A moment hierarchy for spins 3/2 on a polyhedron of 12 triangles and 4 quadrilaterals

All 12 sites have spin s = 3/2. H = Σ J Sᵢ·Sⱼ over 26 bonds:
J = 1 on the path 1–2–…–12, 1–4, 1–5, 1–9, 2–9, 2–11, 3–6, 3–11, 4–6, 5–7, 5–8, 6–12, 7–12, 8–10, 9–11, 10–12
It has 1.7×10⁷ states and 8 site symmetries. Enclose its ground-state energy E₀.

Bounds are rounded outwards (lower ones down, upper ones up). Gaps and percentages come from the printed bounds.

Luttinger–Tisza. As a matrix, J + diag(μ) ⪰ 0 for μ = 2.52 on {1,3,8,12}, 1.68 on {2,4,7,10} and 2.59 on {5,6,9,11}. Then H + ½Σ μSᵢ² is a sum of squares, and E₀ ≥ −½Σ μ s(s+1) = −½(4×2.52×3.75 + 4×1.68×3.75 + 4×2.59×3.75) ≥ −50.925. With s² instead, unentangled states have ⟨H⟩ ≥ −30.555.

Or split H into solvable pieces and their symmetry images, and add up the minima. S(A) sums the spins on the sites A:
  0.5 S(1,2,9)² ≥ 0.5×(1/2)×(3/2) = 0.375 [8 images]
  S₅·S₆ ≥ −(3/2)×(3/2 + 1) = −3.75; likewise S₉·S₁₁
Subtract the squares' s(s+1) terms, 12×3.75 = 45. So E₀ ≥ 8×0.375 − 2×3.75 − 45 = −49.5. Luttinger–Tisza's optimum would make 0.5 S(1,2,9)² ≈ 0.13, below its minimum.

From above, couple spins of sizes a and b to c (a ⊗ b → c), step by step. In a coupled state Sᵢ acts as gᵢS(A) (projection theorem), with g = 1 at first. Joining A to B adds the energy K times the product S(A)·S(B), where K = Σ J gᵢgⱼ over the bonds between them:
  Align S(2,4) to 3: g = 1/2.
  Align S(5,9) to 3: g = 1/2.
  Align S(6,8,11) to 9/2: g = 1/3.
  Align S(7,10) to 3: g = 1/2.
  S(6,8,11) with S(7,10), 9/2 ⊗ 3 → 9/2: product (24.75 − 24.75 − 12)/2 = −6, K = 4×1×(1/3)×(1/2) = 2/3, energy −4; g scales by (24.75 − 6)/24.75 = 25/33 and 8/33.
  S(2,4) with S₃, 3 ⊗ 3/2 → 3/2: product (3.75 − 12 − 3.75)/2 = −6, K = 2×1×(1/2) = 1, energy −6; g scales by (12 − 6)/3.75 = 8/5 and −3/5.
  S(6,7,8,10,11) with S₁₂, 9/2 ⊗ 3/2 → 3: product (12 − 24.75 − 3.75)/2 = −8.25, K = 2×1×(25/99) + 2×1×(4/33) = 74/99, energy −37/6; g scales by (24.75 − 8.25)/12 = 11/8 and −3/8.
  S₁ with S(2,3,4), 3/2 ⊗ 3/2 → 1: product (2 − 3.75 − 3.75)/2 = −2.75, K = 2×1×(4/5) = 1.6, energy −4.4; g scales by 1/2 and 1/2.
  S(1,2,3,4) with S(6,7,8,10,11,12), 1 ⊗ 3 → 4: product (20 − 2 − 12)/2 = 3, K = 2×1×(25/72)×(2/5) + 2×1×(−3/10)×(25/72) = 5/72, energy 5/24; g scales by (2 + 3)/20 = 1/4 and 3/4.
  S(1,2,3,4,6,7,8,10,11,12) with S(5,9), 4 ⊗ 3 → 1: product (2 − 20 − 12)/2 = −15, K = 4×1×(1/8)×(1/2) + 2×1×(1/10)×(1/2) + 4×1×(25/96)×(1/2) = 209/240, energy −13.0625.
So E₀ ≤ −4 − 6 − 37/6 − 4.4 + 5/24 − 13.0625 = −8021/240, with S = 1.

Matrix-product states of spin 0 keeping 10, 30, 100 and 300 multiplets (3 s) certify E₀ ≤ −37.102, −37.970, −38.063 and −38.064. From below, minimize ⟨H⟩ over moments that obey ⟨O†O⟩ ≥ 0 for O in a growing span of operators, and two commutator conditions that any ground state meets. Quadratics are Sᵢ·Sⱼ, Sᵢ×Sⱼ and the symmetric traceless tensors SᵢᵃSⱼᵇ (also with i = j). Gaps are relative to the best trial energy, −38.064:
  the identity and the 12 spins, which is Luttinger–Tisza with the best μ (15 moments, <0.1 s): E₀ ≥ −50.849, gap 34%
  + quadratics on the 26 bonds (181 moments, <0.1 s): E₀ ≥ −40.181, gap 5.6%
  + quadratics on 60 pairs within distance 2 (348 moments, 0.3 s): E₀ ≥ −39.484, gap 3.7%
  + quadratics on all 66 pairs (348 moments, 0.4 s): E₀ ≥ −39.416, gap 3.6%
  + ⟨[H, Sᵢ·Sⱼ×Sₖ]⟩ = 0 (348 moments, 0.2 s): E₀ ≥ −39.337, gap 3.3%
  + ⟨[O†, [H, O]]⟩ ≥ 0 (348 moments, 1 s): E₀ ≥ −39.137, gap 2.8%
  + Sᵢ(Sⱼ·Sₖ) and Sᵢ·Sⱼ×Sₖ on connected sites (3060 moments, 12 s): E₀ ≥ −38.428, gap 0.96%
So −3.2024 ≤ E₀/12 ≤ −3.1720. Entanglement gains at least −30.555 + 38.064 = 7.509, and the enclosure's width, 0.364, is 4.8% of that.

The quadratics gain 11.433 in reaching −39.416. That bound falls to −40.716 (11% of the gain lost) without Sᵢ·Sⱼ, falls to −47.122 (67% of the gain lost) without Sᵢ×Sⱼ and falls to −39.437 (under 1% of the gain lost) without the tensors.

Uncertified mean ⟨Sᵢ·Sⱼ⟩ in the last relaxation (trial state in brackets), for 46 of the 66 pairs:
  distance 1: −2.00 (−2.10) on 8 pairs like 1–2, −1.54 (−1.38) on 8 pairs like 1–5, −0.68 (−0.68) on 8 pairs like 2–9, −2.34 (−2.37) on 2 pairs like 5–6
  distance 2: 0.08 (0.21) on 2 pairs like 1–3, 1.66 (1.68) on 8 pairs like 1–6, −0.47 (−0.48) on 8 pairs like 1–7
  distance 3: −0.78 (−0.64) on 2 pairs like 1–12
The pieces' gap of 30% arises as the trial state's unrounded correlations give 0.5 S(1,2,9)² ≈ 1.5 against 0.375 and S₅·S₆ ≈ −2.4 against −3.75.

With ⟨H⟩ at most the trial energy, quadratics and commutators certify that in any ground state ⟨Sᵢ·Sⱼ⟩, averaged over the 8 pairs like 2–9, is in [−1.39, −0.03], out of [−3.75, 2.25]. Likewise S(S+1) ≤ 7.1, so the total spin is at most 2.